Lower bounds from smaller clusters, for a biexciton with hole masses 1.25 and 1 and electron mass 1

Four point charges move in continuous three-dimensional space, with H = Σ pᵢ²/2mᵢ + Σᵢ<ⱼ qᵢqⱼ/rᵢⱼ and ħ = 1. Particles 1 to 4 have charges +1, +1, −1, −1 and masses 1.25, 1, 1, 1. E is the bottom of the spectrum, at zero total momentum, with identical particles symmetric in space. Labels such as 13 name groups of particles. Bound E by splitting H.

Bounds are rounded outwards (lower ones down, upper ones up). Gaps, and percentages of them, come from the printed numbers.

If H is split into pieces, E is at least the sum of their ground energies. An attraction −g/r with kinetic energy νk²/2, where the momentum k is conjugate to the separation, has the ground energy −g²/(2ν). An isolated pair has ν = 1/mᵢ + 1/mⱼ:
attracting pairs | g | ν | energy alone
13, 14 | 1 | 1.8 | −5/18
23, 24 | 1 | 2 | −0.25

Drop the repulsions (12, 34) and divide each particle's kinetic energy equally among its attractions. Rounded down, the pairs get ν₁₃ = ν₁₄ = 0.9; ν₂₃ = ν₂₄ = 1, so E ≥ −½[2 × 1/0.9 + 2 × 1/1] ≥ −2.1112. Better, particle 1 gives 0.5 to 13 and 0.5 to 14; 2 gives 0.5 to 23 and 0.5 to 24; 3 gives 0.55 to 13 and 0.45 to 23; 4 gives 0.55 to 14 and 0.45 to 24. Then ν₁₃ = ν₁₄ = ν₂₃ = ν₂₄ = 0.95, and E ≥ −½[4 × 1/0.95] ≥ −2.1053.

At zero total momentum p₁ can be eliminated, and any combination Σcₙpₙ with cⱼ − cᵢ = 1 (and c₁ = 0) is conjugate to the separation of i and j. A semidefinite program picks
k₁₃ = 0.55p₂ + p₃ + 0.37p₄, ν₁₃ = 1.338
k₁₄ = 0.55p₂ + 0.37p₃ + p₄, ν₁₄ = 1.338
k₂₃ = −0.59p₂ + 0.41p₃ − 0.16p₄, ν₂₃ = 1.41
k₂₄ = −0.59p₂ − 0.16p₃ + 0.41p₄, ν₂₄ = 1.41
To three decimals, Σνk² is 1.791p₂² + 1.794p₃² + 1.794p₄² + 1.6p₂·p₃ + 1.6p₂·p₄ + 1.61p₃·p₄, and twice the kinetic energy is 1.8p₂² + 1.8p₃² + 1.8p₄² + 1.6p₂·p₃ + 1.6p₂·p₄ + 1.6p₃·p₄. Unrounded, the latter minus the former is positive semidefinite. So E ≥ −½[2 × 1/1.338 + 2 × 1/1.41] ≥ −1.4567.

A triple can also keep part of a repulsion. Each takes a positive part of the kinetic form, which fixes its three ν (rounded here, with their shares of the isolated values; the rest of each is spent in triples that lack that pair). Its energy is at least inf (hφ)/φ for its Hamiltonian h and any φ > 0 (Barta). Here log φ is a polynomial of 255 terms in compactified distances, and Bernstein expansions verify the infimum. With optimized shares:
134: potential −0.52/r₁₃ − 0.52/r₁₄ + 0.56/r₃₄, with ν₁₃ = 0.8800 (49%), ν₁₄ = 0.8800 (49%), ν₃₄ = 0.1220 (6.1%). Its pair 13 alone would have −0.1536, and the triple is above −0.16256.
234: potential −0.45/r₂₃ − 0.45/r₂₄ + 0.44/r₃₄, with ν₂₃ = 0.8753 (44%), ν₂₄ = 0.8753 (44%), ν₃₄ = 0.0842 (4.2%). Its pair 23 alone would have −0.1157, and the triple is above −0.13282.
123 (and likewise 124): potential −0.48/r₁₃ − 0.55/r₂₃ + 0.5/r₁₂, with ν₁₃ = 0.8749 (49%), ν₂₃ = 1.0547 (53%), ν₁₂ = 0.1181 (6.6%). Its pair 23 alone would have −0.1434, and the triple is above −0.15762.
So E ≥ −0.16256 − 0.13282 − 2 × 0.15762 ≥ −0.6107.

Alternatively, keep all six forces. At each distance R of its nuclei, a hydrogen molecule's electrons lie above the clamped curve W(R), which includes 1/R and is bounded below separately. Let −ε(s) be the resulting lower bound on the nuclear motion sk²/2 + W, so that ε(0) = 1.1746. Let 3 and 4 play the molecule's electrons, with an inverse mass of at least a = 1, and keep only the relative motion of 1 and 2, whose inverse masses, rounded down, add up to ν = 1.8. Scaling gives s = ν/a ≥ 1.8, and E ≥ −ε/a = −1.0118/1 ≥ −1.0118. Better, give a share θ of the whole potential to this molecule, with a = 0.976, and the rest to a second, of opposite charges, in which 1 and 2 play the electrons, with inverse mass b = 0.8. What is left lets the nuclei vibrate with s = (1.8 − 2b)/a ≥ 0.2 and (2 − 2a)/b ≥ 0.06. So E ≥ −1.0610θ²/a − 1.1066(1 − θ)²/b, whose maximum, near θ = 0.560, is at least −0.6088. The value ε = 1.0118 isn't set by the well, but is all that is proved about W beyond R = 170.

From above, 200 correlated Gaussians give E ≤ −0.5447, in ball arithmetic. Relative to that energy:
pieces | E ≥ | gap | seconds
pairs, equal shares | −2.1112 | 288% | –
pairs, tuned shares | −2.1053 | 287% | –
pairs, mixed momenta | −1.4567 | 167% | 0.03
triples | −0.6107 | 12% | 80
one hydrogen molecule | −1.0118 | 86% | –
two hydrogen molecules | −0.6088 | 12% | –
Thus −0.6088 ≤ E ≤ −0.5447, from the row for two hydrogen molecules. Triples close 93% of the gap that pairs leave.

The rest is uncertified. The triples' own trial energies add up to −0.6083, so up to about 3.6% of their gap comes from bounding them, and the rest from the splitting. With the repulsions dropped, the best triples would give about −1.41. In the Gaussian state the repulsion is 0.234 (12) and 0.233 (34), or 51% of the pairs' gap of 0.9120. Each triple's mean in that state exceeds its bound. The last column is the loss, relative to |E|, of the best splitting without that triple and its copies.
triple | mean | excess, over all copies | loss without it
134 | −0.14569 | 0.01687 | 20%
234 | −0.11645 | 0.01637 | 17%
123 (×2) | −0.14131 | 0.03262 | 62%

The relaxations' optimal ⟨1/r⟩, beside the Gaussian state's:
pairs | coupling | pairs' optimum | triples' optimum | Gaussians
12 | +1 | dropped | 0.23 | 0.234
13, 14 | −1 | 0.747 | 0.43 | 0.405
23, 24 | −1 | 0.709 | 0.40 | 0.373
34 | +1 | dropped | 0.22 | 0.233